Casimir bounds for a Heisenberg magnet on the infinite square lattice with pendant sites

Site i has spin sᵢ and spin vector Sᵢ (ħ = 1), for which its name also stands. Letters name the sites of a cell, subscripts give the cell's coordinates, and H is the sum of h over all translations. Enclose the ground-state energy per cell, e₀, for
  (a) h = a₀₀·a₁₀ + a₀₀·a₀₁ + a₀₀·b₀₀, with spin 3/2 on site a; 2 on site b
  (b) h = 4a₀₀·a₁₀ + 4a₀₀·a₀₁ + 3a₀₀·b₀₀, with spin 3/2 on site a; 1 on site b
  (c) h = 3a₀₀·a₁₀ + 3a₀₀·a₀₁ + 5a₀₀·b₀₀, with spin 1/2 on site a; 3/2 on site b

(a) Giving each term its own lowest eigenvalue, e₀ ≥ −12. Larger blocks can do better, and the addition of angular momenta solves some of them. Translates of a term count as the same term.

If the spins of two groups of sites add up to p ≥ q, the scalar product of their spin vectors is at least −q(p + 1). Allowing stars (a site with some of its neighbours), write h as the sum of the left sides in
  (1/2)a₀₀·b₀₀ ≥ −(1/2)·(3/2)·3 = −9/4
  (1/2)a₁₁·(a₁₀ + a₀₁ + b₁₁ + a₂₁ + a₁₂) ≥ −(1/2)·(3/2)·9 = −27/4
The shared terms add up: 1/2 + 1/2 = 1 for a₀₀·b₀₀; (1/2)·2 = 1 for a₀₀·a₀₁, a₀₀·a₁₀. So e₀ ≥ −9. Allowing bipartite blocks (two groups with every bond between them) gains nothing.

For an upper bound, take the state, repeated under the translations (x, y) with x + y even, with
  a₁₀ᶻ = 3/2, a₁₁ᶻ = −3/2, b₀₀ᶻ = 2, b₀₁ᶻ = −2
A bond between separate factors of the state gives ⟨Sᵢᶻ⟩⟨Sⱼᶻ⟩. Two cells give e₀ ≤ [(−3/2)·(3/2) + (−3/2)·(3/2) + (−3/2)·2 + (3/2)·(−3/2) + (3/2)·(−3/2) + (3/2)·(−2)]/2 = −15/2 = −7.5.

Hence −9 ≤ e₀ ≤ −7.5, a gap of 20% of the trial energy's depth below the spectrum's mean (at 0).

(b) Term by term, e₀ ≥ −75/2.

Allowing stars, write h as the sum of the left sides in
  a₀₀·b₀₀ ≥ −1·(5/2) = −5/2
  2a₁₁·(a₁₀ + a₀₁ + b₁₁ + a₂₁ + a₁₂) ≥ −2·(3/2)·8 = −24
Here 1 + 2 = 3 for a₀₀·b₀₀; 2·2 = 4 for a₀₀·a₀₁, a₀₀·a₁₀. So e₀ ≥ −53/2 = −26.5. Allowing bipartite blocks gains nothing.

For an upper bound, take the state, repeated under the translations (x, y) with x + y even, with
  a₀₀ᶻ = −3/2, a₁₀ᶻ = 3/2, b₀₀ᶻ = 1, b₁₀ᶻ = −1
Two cells give e₀ ≤ [4·(−3/2)·(3/2) + 4·(−3/2)·(3/2) + 3·(−3/2) + 4·(3/2)·(−3/2) + 4·(3/2)·(−3/2) + 3·(3/2)·(−1)]/2 = −45/2 = −22.5.

Hence −26.5 ≤ e₀ ≤ −22.5, a gap of 18% of the trial energy's depth below the spectrum's mean (at 0).

(c) Term by term, e₀ ≥ −43/4.

Allowing stars, write h as the sum of the left sides in
  (7/2)a₀₀·b₀₀ ≥ −(7/2)·(1/2)·(5/2) = −35/8
  (3/2)a₁₁·(a₁₀ + a₀₁ + b₁₁ + a₂₁ + a₁₂) ≥ −(3/2)·(1/2)·(9/2) = −27/8
Here 7/2 + 3/2 = 5 for a₀₀·b₀₀; (3/2)·2 = 3 for a₀₀·a₀₁, a₀₀·a₁₀. So e₀ ≥ −31/4 = −7.75. Allowing bipartite blocks gains nothing.

For an upper bound, take the state, repeated under the translations (x, y) with x + y even, with
  b₀₀ and a₀₀ coupled to spin 1 up, with scalar product −5/4 and ⟨a₀₀ᶻ⟩ = −1/4, ⟨b₀₀ᶻ⟩ = 5/4
  b₁₀ and a₁₀ coupled to spin 1 down, with scalar product −5/4 and ⟨a₁₀ᶻ⟩ = 1/4, ⟨b₁₀ᶻ⟩ = −5/4
The moments follow from a rule: if spins p and q are coupled to total spin S with Sᶻ = S, the first has the mean z component [S(S+1) + p(p+1) − q(q+1)]/(2S + 2). Two cells give e₀ ≤ [3·(−1/4)·(1/4) + 3·(−1/4)·(1/4) + 5·(−5/4) + 3·(1/4)·(−1/4) + 3·(1/4)·(−1/4) + 5·(−5/4)]/2 = −53/8 = −6.625.

Hence −7.75 ≤ e₀ ≤ −6.625, a gap of 17% of the trial energy's depth below the spectrum's mean (at 0).